Forces and potentials from energy bounds for ¹Σ⁺ and ³Σ⁺ in BeLi⁵⁺ at R = 1.25 bohr

Two electrons move in the continuum around fixed nuclei: Be and Li are a distance R apart, where R = 1.25. In atomic units Ĥ = h₁ + h₂ + 1/r₁₂, with h = −∇²/2 − 4/r_Be − 3/r_Li. Energies omit the nuclear repulsion, 12/1.25 = 9.6. The point group is C∞v, of whose rotations about the z axis only multiples of 45° are used to sort the states. In each of the sectors ¹Σ⁺ (totally symmetric) and ³Σ⁺, the levels are E₀ ≤ E₁ ≤ …, with each multiplet counted once. What does an enclosure of E₀ prove about the exact state?

Bounds are rounded outwards (lower ones and ρ down, upper ones up), and the factor 2λ + 2c − s is rounded up. Relative widths come from the printed numbers.

Certified lower bounds on the levels of h include −10.462 (1σ), −7.629 (2σ), −3.605 (3σ) and −3.557 (4σ). Their sums bound the levels of Ĥ, as the repulsion is positive. Bazley's projection, 1/r₁₂ ≥ (Q r₁₂ Q)⁻¹ with Q spanned by the pairs of 37 orbitals, restores part of it:

sector | some low configurations without repulsion | Bazley's E₀ ≥ | Bazley's E₁ ≥
¹Σ⁺ | (1σ)² −20.924, 1σ 2σ −18.091, (2σ)² −15.258 | −18.883 | −17.070
³Σ⁺ | 1σ 2σ −18.091, 1σ 3σ −14.067, 1σ 4σ −14.019 | −17.261 | −13.266

A normalized ψ of K correlated Gaussians has λ = ⟨Ĥ⟩ and r = (Ĥ − λ)ψ. Even with half its kinetic energy, h is certified to stay above −19.8. So with T the electrons' kinetic energy and any s > 0, Ĥ + c ≥ (T + s)/2 for c = 39.6 + s/2. Given ρ ≤ E₁ and μ ≥ ⟨r|(Ĥ + c)⁻¹|r⟩, the weighted Temple inequality bounds λ − E₀ by ε = μ(ρ + c)/(ρ − λ). Where Bazley's bound on E₀ is closer, ε is the distance to that. The part χ of ψ orthogonal to the exact state lies above ρ and has ⟨χ|Ĥ − E₀|χ⟩ ≤ ε, so ‖χ‖² ≤ b = ε/(ρ − λ) and ⟨χ|T|χ⟩ ≤ τ = 2ε + (2λ + 2c − s)b. By hydrogen's inequality ⟨χ|1/r|χ⟩ ≤ ‖χ‖‖∇χ‖, its 1/r₁₂ is at most √(bτ), and its Σ1/r over both electrons twice that. For an operator A ≥ 0, √⟨A⟩ obeys the triangle inequality, so the exact mean lies between the two values (√⟨ψ|A|ψ⟩ ± √⟨χ|A|χ⟩)², once the larger is divided by 1 − b. Each step is rounded outwards, with μ covering the rounding of λ, and each ± has one more unit in its last digit for the rounding of the root before it.

¹Σ⁺ has ρ = −17.07, s = 10 and c = 44.6. Some smaller bases give:

K | λ | μ | ε | b | τ | √(T in ψ) ± √τ | exact T
32 | −18.7026 | 0.00353 | 0.0596 | 0.0366 | 1.65 | 3.59 ± 1.30 | [5, 25]
64 | −18.70387 | 0.000285 | 0.00481 | 0.00295 | 0.133 | 3.585 ± 0.366 | [10.3, 15.7]
128 | −18.703974 | 1.87×10⁻⁵ | 0.000316 | 0.000194 | 0.00875 | 3.5854 ± 0.0937 | [12.1, 13.6]

At K = 256 (43 s), λ = −18.7039801 and μ = 2.44×10⁻⁶. Rounding up, ε = 0.0000412, b = 0.0000412/1.6339801 = 2.53×10⁻⁵, τ = 2·0.0000412 + 41.80·2.53×10⁻⁵ = 0.00114 and √(bτ) = 0.000170.

A | mean in ψ | its root ± √(bound in χ) | exact mean | relative width
T | 12.85520 | 3.5854 ± 0.0339 | [12.61, 13.10] | 3.8%
1/r₁₂ | 1.96676 | 1.4024 ± 0.0132 | [1.929, 2.004] | 3.8%
Σ1/r_Be | 6.88235 | 2.6234 ± 0.0186 | [6.78, 6.99] | 3.1%
Σ1/r_Li | 1.99884 | 1.4138 ± 0.0186 | [1.94, 2.06] | 6.0%

³Σ⁺ has ρ = −13.266, s = 10 and c = 44.6. Some smaller bases give:

K | λ | μ | ε | b | τ | √(T in ψ) ± √τ | exact T
32 | −17.2444 | 0.00244 | 0.0166 | 0.00418 | 0.221 | 3.614 ± 0.472 | [9.8, 16.8]
64 | −17.24541 | 0.000217 | 0.00171 | 0.000430 | 0.0227 | 3.614 ± 0.152 | [11.9, 14.2]
128 | −17.245493 | 1.92×10⁻⁵ | 0.000152 | 3.82×10⁻⁵ | 0.00202 | 3.6140 ± 0.0451 | [12.73, 13.39]

At K = 256 (43 s), λ = −17.2454989 and μ = 3.00×10⁻⁶. Rounding up, ε = 0.0000237, b = 0.0000237/3.9794989 = 5.96×10⁻⁶, τ = 2·0.0000237 + 44.71·5.96×10⁻⁶ = 0.000314 and √(bτ) = 4.33×10⁻⁵.

A | mean in ψ | its root ± √(bound in χ) | exact mean | relative width
T | 13.06092 | 3.6140 ± 0.0179 | [12.93, 13.20] | 2.1%
1/r₁₂ | 0.824592 | 0.90807 ± 0.00660 | [0.812, 0.837] | 3.0%
Σ1/r_Be | 4.881225 | 2.20935 ± 0.00932 | [4.840, 4.923] | 1.7%
Σ1/r_Li | 3.868703 | 1.96690 ± 0.00932 | [3.832, 3.906] | 1.9%

The total energy E is E₀ ∈ [λ − ε, λ] plus the centres' own 9.6. The virial theorem gives the force on a uniform stretch, −R dE/dR = E + ⟨T⟩:

state | E | E + ⟨T⟩ | dE/dR | the frame tends to
¹Σ⁺ | [−9.1041, −9.1039] | [3.5059, 3.9961] | [−3.20, −2.80] | expand
³Σ⁺ | [−7.6456, −7.6454] | [5.2844, 5.5546] | [−4.45, −4.22] | expand

The exact means are ordered (with overlapping ones in braces) as follows.
T: {¹Σ⁺, ³Σ⁺}
1/r₁₂: ³Σ⁺ < ¹Σ⁺
Σ1/r_Be: ³Σ⁺ < ¹Σ⁺
Σ1/r_Li: ¹Σ⁺ < ³Σ⁺